6 + 3 unequal charges on the sphere S² with the Coulomb repulsion 1/r

9 classical particles lie on the unit sphere in ℝ³: 6 of kind A with charge q = 1 and 3 of kind B with charge q = 3. A pair at chord distance r has the energy qq′ times 1/r. Enclose the lowest total energy E₀.

Bounds are rounded outwards (lower ones down, upper ones up). Unless stated otherwise, gaps come from the printed bounds.

With t = x·y = 1 − r²/2, two unit charges have f(t) = 1/(2 − 2t)^(1/2). The zonal polynomials of S² are P₁ = t, P₂ = (3t² − 1)/2, P₃ = (5t³ − 3t)/2, P₄ = (35t⁴ − 30t² + 3)/8, … By the addition theorem, Σ_ij z_i z_j P_k(t_ij) ≥ 0 for any weights z.

First take z = q. Then any h = Σ c_k P_k ≤ f with c₁, c₂, … ≥ 0 gives E₀ ≥ [225c₀ − 33h(1)]/2, as Σq = 15 and Σq² = 33. That is the Delsarte–Yudin problem for M = 75/11 ≈ 6.818 equal particles. If their low multipoles vanished, a particle's partners would have Σ t^j = M⟨t^j⟩ − 1, with the uniform average ⟨t^j⟩, that is −1, 1.2727, −1, 0.3636, … The best h of degree m touches f at the nodes t of their Gauss or Radau rule, with weights w, and proves 16.5 Σ w f. The table uses the unrounded t and w.
m | t (w) | f(t) | lower bound
1 | −0.172 (5.82) | 0.6532 | 62.70
2 | −1 (1.26), 0.057 (4.56) | 0.5000, 0.7280 | 65.15
3 | −0.827 (1.78), 0.117 (4.04) | 0.5232, 0.7525 | 65.50

A single h touches f at the same t for all pairs, whatever their charges. Instead give pairs of the kinds a and b their own h_ab = c_ab + Σ G_k[a, b] P_k ≤ f. If the matrices G_k are positive semidefinite, each multipole term T_k = ½ Σ_ij q_i q_j G_k[a_i, a_j] P_k(t_ij) is nonnegative, and E is a constant plus Σ_pairs qq′(f − h_ab) + Σ T_k. A certificate of degree 3, checked in interval arithmetic, is
h_AA = 0.82306 + 0.5354 P₁ + 0.2982 P₂ + 0.123 P₃
h_AB = 0.79399 + 0.4312 P₁ + 0.177 P₂ + 0.0426 P₃
h_BB = 0.75699 + 0.3473 P₁ + 0.1051 P₂ + 0.0148 P₃
The G_k pass an exact positivity test, with determinants 1.1×10⁻⁵, 1.2×10⁻⁵, 5.6×10⁻⁶. The constant is qq′c_ab for each pair, less ½q² Σ_k G_k[a, a] for each particle:
E₀ ≥ 15 × 0.82306 + 54 × 0.79399 + 27 × 0.75699 − 3 × 0.9566 − 13.5 × 0.4672 = 66.48309.

Semidefinite programs give the best certificates. The middle columns are the dual optimum's nearest shell with at least 0.05 partners, as t (partners), and are uncertified.
degree | A around A | A around B | B around B | lower bound | seconds
1 | 0.009 (5) | −0.144 (6) | −0.321 (2) | 62.96 | 0.06
2 | 0.329 (4.31) | 0.093 (4.21) | −0.215 (2) | 65.69 | 0.08
3 | 0.522 (2.47) | 0.166 (4.44) | −0.242 (1.59) | 66.485 | 0.1
4 | 0.522 (2.4) | 0.196 (4.13) | −0.223 (1.6) | 66.580 | 0.2
7 | 0.509 (2) | 0.215 (4.44) | −0.141 (0.96) | 66.6315 | 0.2
14 | 0.509 (2) | 0.215 (4.44) | −0.141 (0.96) | 66.6315 | 0.5

The best of 800 numerical descents (point group C3v) has its nearest pairs in these ranges (up to four in a row).
pairs | t (partners) | energy of all such pairs
A around A | 0.55 (2), 0.49 (1), −0.27 to −0.32 (2) | 13.0303
A around B | 0.24 (2), 0.1 (1), −0.66 (2), −0.99 (1) | 35.7059
B around B | −0.13 (2) | 17.9610
So 66.6315 ≤ E₀ ≤ 66.6972. Relative to the correlation energy (the 29.30 saved over random positions), the gap is 4.1% with a single h of degree 3, and with matrices 13% at degree 1, 3.4% at 2, 0.72% at 3, 0.40% at 4, 0.22% at 7 and 0.22% at 14.

From unrounded values, the last gap comes from T₁ (38%), f − h on AB pairs (21%), T₃ (12%), f − h on AA pairs (11%) and other terms, each no larger (18% in all). In the degree-14 certificate, the top eigenvectors of G₁, G₂, …, times the charges, weight a B 2.34, 1.64, 0.79, −0.25, −1.52 times as much as an A, against the charge ratio 3.